Bose–Hubbard model on the honeycomb lattice at fixed chemical potential: moment bootstrap

Each site of the infinite honeycomb lattice holds any number of bosons, n = b†b. A site has 3 neighbours.
H = −Σ_⟨ij⟩ (b_i†b_j + h.c.) + (3/2) Σ n_i(n_i − 1) − ½ Σ n_i.
Bound e, the lowest energy per site over all particle numbers.

Bounds and proved ranges are rounded outwards (lower ends down, upper ends up). Gaps come from the rounded bounds.

For a first lower bound, dropping (b_i − b_j)†(b_i − b_j) ≥ 0 from every bond leaves (3/2)n(n − 1) − (7/2)n on each site. For n = 0, 1, 2, … this convex function starts 0, −7/2, −4, −3/2, 4, so e ≥ −4.

Trial states give the upper bounds −2.620 from a mean-field product with ⟨n⟩ = 1.42 and |⟨b⟩| = 1.14; −2.657 from a product of clusters of 4 sites.

The bootstrap works with the moments of a large periodic lattice's ground state, which stays a ground state when averaged over the space group, complex conjugation and the global phase. Let 1 be a neighbour of site 0, and average over the choices. Then
e = −½⟨n⟩ + (3/2)⟨b†²b²⟩ − 3⟨b₀†b₁⟩.
Minimizing this under constraints that the ground state obeys gives a lower bound. For any operators O, the matrix ⟨O†O′⟩ is positive (positivity), and ⟨[H, O]⟩ = 0 (stationarity). As no O can lower the energy, the matrix G(O, O′) = ½⟨O†[H, O′] + O′†[H, O]⟩ is positive too (stability). For example,
G(b, b) = ½⟨n⟩ − 3⟨b†²b²⟩ + 3⟨b₀†b₁⟩
G(b†, b†) = −1/2 + (11/2)⟨n⟩ + 3⟨b†²b²⟩ − 3⟨b₀†b₁⟩
G(n, n) = 3⟨b₀†b₁⟩
G(b², b²) = −2⟨b†²b²⟩ − 6⟨b†³b³⟩ + 6⟨b₀†²b₀b₁⟩
G(b†b², b†b²) = −(5/2)⟨b†²b²⟩ − (17/2)⟨b†³b³⟩ − 3⟨b†⁴b⁴⟩ + 6⟨b₀†²b₀b₁⟩ + 3⟨b₀†³b₀²b₁⟩
G(b†², b†²) = 4 + 44⟨n⟩ + 38⟨b†²b²⟩ + 6⟨b†³b³⟩ − 12⟨b₀†b₁⟩ − 6⟨b₀†²b₀b₁⟩
G(b, b†b²) = −(5/2)⟨b†²b²⟩ − 3⟨b†³b³⟩ + 3⟨b₀†²b₀b₁⟩

The first rung is positivity for the operators 1, b₀², b₀³, and b, b† and n on site 0 and its 3 neighbours. Later rungs add stationarity and stability, which grow with the moments in use, and these groups of operators with their adjoints (not counting any that the first rung has):
hops (24 operators): b_i†b_j, n_j on bonds with an end within one step
far (30 operators): b within three steps
two-step (18 operators): b_i†b_k for two-step paths that contain site 0
cubics (104 operators): b_i, n_i b_i, n_i b_j, b_i†b_j² on the hops' bonds
pairs (37 operators): b_i², b_i b_j there
quartics (55 operators): b_i†²b_i², b_i†²b_i b_j, n_i n_j there
integers: ⟨O†(n₀ − m)(n₀ − m − 1)O′⟩ is positive, for m = 0…3 and O of degree 2 or less
Each dual certificate is checked in interval arithmetic. Its residual is controlled by a priori bounds ⟨b†ᵏbᵏ⟩ ≤ 2.2, 2.6, 3.5, 5.5, … for k = 1, 2, …, which follow from G(bᵏ, bᵏ) ≥ 0.

Each row keeps the earlier constraints. Where there was a choice, the first column shows the gap that each candidate would leave, and the best was taken. Gaps to −2.657 are relative to the size of the best trial state's hopping energy, which is 3.90.
gap if added | added | moments | largest matrix | e ≥ | gap | seconds (other candidates excluded)
– | first rung | 7 | 5 | −4.167 | 39% | 0.02
– | stationarity and stability | 11 | 5 | −4.167 | 39% | 0.02
hops 6.8%, far 39%, two-step 21%, cubics 12%, pairs 39%, quartics 32%, integers 34% | hops | 111 | 29 | −2.924 | 6.8% | 0.1
far 6.8%, two-step 5.8%, cubics 4.2%, pairs 5.4%, quartics 3.7%, integers 6.8% | quartics | 316 | 84 | −2.803 | 3.7% | 0.6
far 3.7%, two-step 3.3%, cubics 3.2%, pairs 3.7%, integers 3.5% | cubics | 1182 | 84 | −2.780 | 3.2% | 5
far 3.0%, two-step 3.0%, pairs 3.1%, integers 3.1% | two-step | 1360 | 102 | −2.773 | 3.0% | 6
far 2.7%, pairs 3.0%, integers 2.9% | far | 1470 | 102 | −2.763 | 2.7% | 8
pairs 2.7%, integers 2.7% | integers | 1560 | 102 | −2.763 | 2.7% | 11
– | pairs | 1641 | 102 | −2.763 | 2.7% | 11
The last rung has 117 stationarity equations. Its gap is 4.6% without stability, 4.2%* without quartics, 3.3% without hops, 3.2% without cubics, 2.9% without two-step, 2.9% without far, 2.8% without stationarity and still 2.7% without integers or without pairs. An asterisk means that the solver stalled short of the optimum, and the entry is the best that was certified with those constraints or some of them.

Some optimal moments of the first and last rungs follow. They are uncertified, and quantities at an optimum use their unrounded values. Extremizing a moment on the last rung, with the energy held below the best trial state's, proves a range for it. A dash marks a first-rung moment that isn't in e, or a range that wasn't calculated.
moment | first rung | last rung | proved range
⟨n⟩ | 1.67 | 1.44 | 1.34 to 1.51
⟨b†²b²⟩ | 1.11 | 1.30 | 1.08 to 1.44
⟨b₀†b₁⟩ | 1.67 | 1.33 | 1.20 to 1.38
⟨n₀n₁⟩ | – | 1.949 | –
⟨b†³b³⟩ | – | 0.677 | –
At the last optimum, G(b, b†b²)² ≤ G(b, b) G(b†b², b†b²) reads 0.792² ≤ 0.819 × 2.33. The density is strictly between 1 and 2, which excludes a Mott insulator of integer filling. Maximizing e under the same constraints, with no trial state, gives e ≤ −0.757. In all, −2.763 ≤ e ≤ −2.657. Fitted to the last rung's moments, the operator A ≈ b₀ + 0.42n₀b₀ − 0.46 Σ_j b_j + 0.03n₀ Σ_j b_j − 0.064 Σ_j n_j b_j has ⟨A†A⟩ = 0.0019 before rounding, against 1.4 for its first term alone, so its square is a nearly tight constraint.

With stationarity, stability, hops, quartics and cubics added, at other chemical potentials:
coefficient of Σ n | e ≥ | trial state's e | ⟨n⟩
1 | −1.013 | −0.927 | 0.76 to 0.99
1/4 | −1.80 | −1.69 | 1.03 to 1.26
−5/4 | −3.97 | −3.82 | 1.57 to 1.79
−2 | −5.34 | −5.19 | 1.84 to 2.05